A band-filling lower bound for the infinite-U Hubbard model on the square-octagon lattice at n = 3/8

Spin-½ electrons move on an infinite two-dimensional lattice with sites A, B, C and D in each cell, and the operators c are projected so that no site is doubly occupied. Each cell's bonds, with the far end's cell offset in brackets, are of two types:
  α (in squares): A–B, A–D, B–C, C–D
  β (between squares): A–C(1,0), B–D(0,1)
Each site has three bonds.

  H = −Σ_bonds t T_ij,

with T_ij = Σ_σ (c†_iσ c_jσ + h.c.) and n_i = n_i↑ + n_i↓. Here t = 1. There are n = 3/8 electrons per site, or 3/2 per cell, and e is the ground-state energy per site. How well does Pauli's principle for the projected operators bound e?

Bounds are rounded outwards (lower ones down, upper ones up), and a tiny safety margin can shift even round values. Gaps and percentages come from the printed numbers.

All sites are equivalent, so a ground state averaged over lattice symmetries and spin rotations has ⟨n_iσ⟩ = 3/16. The projected operators obey {c_iσ, c†_jσ} = δ_ij (1 − n_i,−σ), so a level ε of the hopping matrix holds at most 13/16 of an electron of each spin. For any μ,
  e ≥ 0.375μ + 2 avg f(ε), with f = min(0, τ) and τ = (13/16)(ε − μ),
where avg is the mean over the levels.

At wave vector k the levels solve ε⁴ − 6ε² + (4 cos k₁ + 4 cos k₂)ε + 1 − 2 cos(k₁ + k₂) − 2 cos(k₁ − k₂) = 0. Let w sum the products of t over the walks of j steps from A to each site. By j:
    1: 1 on B, D, C(1,0). Σw² = 3.
    2: 3 on A; 2 on C; 1 on B(0,−1), D(0,1), B(1,0), D(1,0). Σw² = 17.
    3: 6 on B, D; 5 on C(1,0); 2 on A(−1,0), A(1,0); 1 on A(0,−1), C(0,−1), A(0,1), C(0,1), B(1,−1), D(1,1). Σw² = 111.
    4: 17 on A; 14 on C; 8 on B(0,−1), D(0,1), B(1,0), D(1,0); 2 on B(−1,0), D(−1,0), D(0,−1), B(0,1), C(1,−1), C(1,1), C(2,0); 1 on A(−1,−1), A(−1,1), A(1,−1), A(1,1). Σw² = 773.
    5: 39 on B, D; 33 on C(1,0); 18 on A(−1,0), A(1,0); 12 on A(0,−1), A(0,1); 11 on 4 sites; 4 on C(−1,0); 3 on 4 sites; 2 on 4 sites; 1 on 4 sites. Σw² = 5623.
    6: 111 on A; 96 on C; 62 on 4 sites; 26 on C(1,−1), C(1,1); 25 on 4 sites; 22 on C(2,0); 15 on 4 sites; 4 on 4 sites; 3 on 4 sites; 2 on 4 sites; 1 on 4 sites. Σw² = 42269.
The moment M_j = avg ε^j is (−1)^j w at the start, and M_2j = Σw². So M_2 = 3, M_4 = 17, M_6 = 111 and M_8 = 773, and odd ones vanish.

A site's |t| add up to 3, so x = ε/3 lies in [−1, 1], and any polynomial p(x) ≤ f there gives a bound. It suffices that p ≤ 0 and p ≤ τ, which exact root isolation confirms. The mean of x^j is M_j/3^j.
  μ = −3: τ = 0.8125ε + 2.4375, p = −0.001, and −1.125 + 2(−0.001) gives e ≥ −1.1270.
  μ = −1.7: τ = 0.8125ε + 1.38125, p = −0.427x⁴ + 0.602x³ − 0.171x² − 0.029x − 0.002, and −0.6375 + 2(−0.002 − 0.171 × 1/3 − 0.427 × 17/81) gives e ≥ −0.9348.
  μ = −1.5: τ = 0.8125ε + 1.21875, p = 0.674x⁶ − 0.37x⁵ − 1.199x⁴ + 1.045x³ − 0.08x² − 0.066x − 0.005, and −0.5625 + 2(−0.005 − 0.08 × 1/3 − 1.199 × 17/81 + 0.674 × 37/243) gives e ≥ −0.9239.
For the last, with each entry rounded from its exact value:
ε | τ | f | p
−3 | −1.219 | −1.219 | −1.219
−2.25 | −0.609 | −0.609 | −0.613
−1.5 | 0 | 0 | −0.175
−0.75 | 0.609 | 0 | −0.014
0 | 1.219 | 0 | −0.005
0.75 | 1.828 | 0 | −0.015
1.5 | 2.438 | 0 | −0.003
2.25 | 3.047 | 0 | −0.006
3 | 3.656 | 0 | −0.001

Upper bounds come from trial states. Uncorrelated sites, filled at random, have energy 0. A Fermi sea with one fixed spin direction on each site (a net spin of 0.19 per site) gives e ≤ −0.6896. Separate strips holding 11/12 of the bonds, in matrix-product states of bond dimension 120, give e ≤ −0.7154. A gap is the distance from a lower bound to −0.7154, relative to the energy 0.7154 gained over the uncorrelated sites.

Higher degrees use longer walks:
highest degree allowed | μ | lower bound | gap | seconds
2 | −3 | −1.1270 | 58% | <0.1
4 | −1.7 | −0.9348 | 31% | <0.1
6 | −1.5 | −0.9239 | 29% | <0.1
8 | −1.73 | −0.9077 | 27% | <0.1
12 | −1.55 | −0.9003 | 26% | 0.1
16 | −1.58 | −0.8968 | 25% | 0.1
24 | −1.64 | −0.8949 | 25% | 0.3

Without the projection, the degree-24 bound on the free band is −0.9385, a gap of 31%. The table's last row closes 20% of that.

Anderson's bound instead spreads one cell of H − μN over equivalent terms of an operator h on the sites A00 B00 C00 D00 D01 C10, numbered from 1, and takes its lowest level over all particle numbers. Sites are named by position, so B10 is site B of cell (1,0). The best weights, at μ = −0.63, round to
  h = −1.9 T_12 − 1.88(T_14 + T_23)/2 − 0.22 T_34 − 2(T_16 + T_25)/2 + 2.36(n_1 + n_2)/2 + 0.07(n_3 + n_4)/2 + 0.09(n_5 + n_6)/2.
With 0, 1, 2, … electrons the lowest levels are about 0.00, −1.81, −2.487, −2.486, −2.26, −1.10, 2.52. The proved minimum gives e ≥ [−2.4874 − 0.63 × 1.5]/4 = −0.8581. A separate certificate, not shown, has less rounded coefficients, and its own minimum over all particle numbers gives −0.8580.
Below, n varies, and new upper bounds are from mean-field states.
n | no projection | degree 24 | cluster | upper bound
1/8 | −0.3530 | −0.3515 | −0.3751 | −0.3298
1/4 | −0.6631 | −0.6520 | −0.6709 | −0.5771
3/8 | −0.9385 | −0.8949 | −0.8580 | −0.7154
1/2 | −1.1569 | −0.9919 | −0.9000 | −0.7362
3/4 | −1.3859 | −0.8866 | −0.6546 | −0.5771
7/8 | −1.4555 | −0.6032 | −0.3751 | −0.3298
The cluster beats the degree-24 bound at n = 3/8, 1/2, 3/4 and 7/8.

Result: −0.8580 ≤ e ≤ −0.7154, a gap of 20%. The lower bound comes from the separate certificate for the cluster. The best mean-field energy found, −0.6896, is too high by 0.0258 to 0.1684.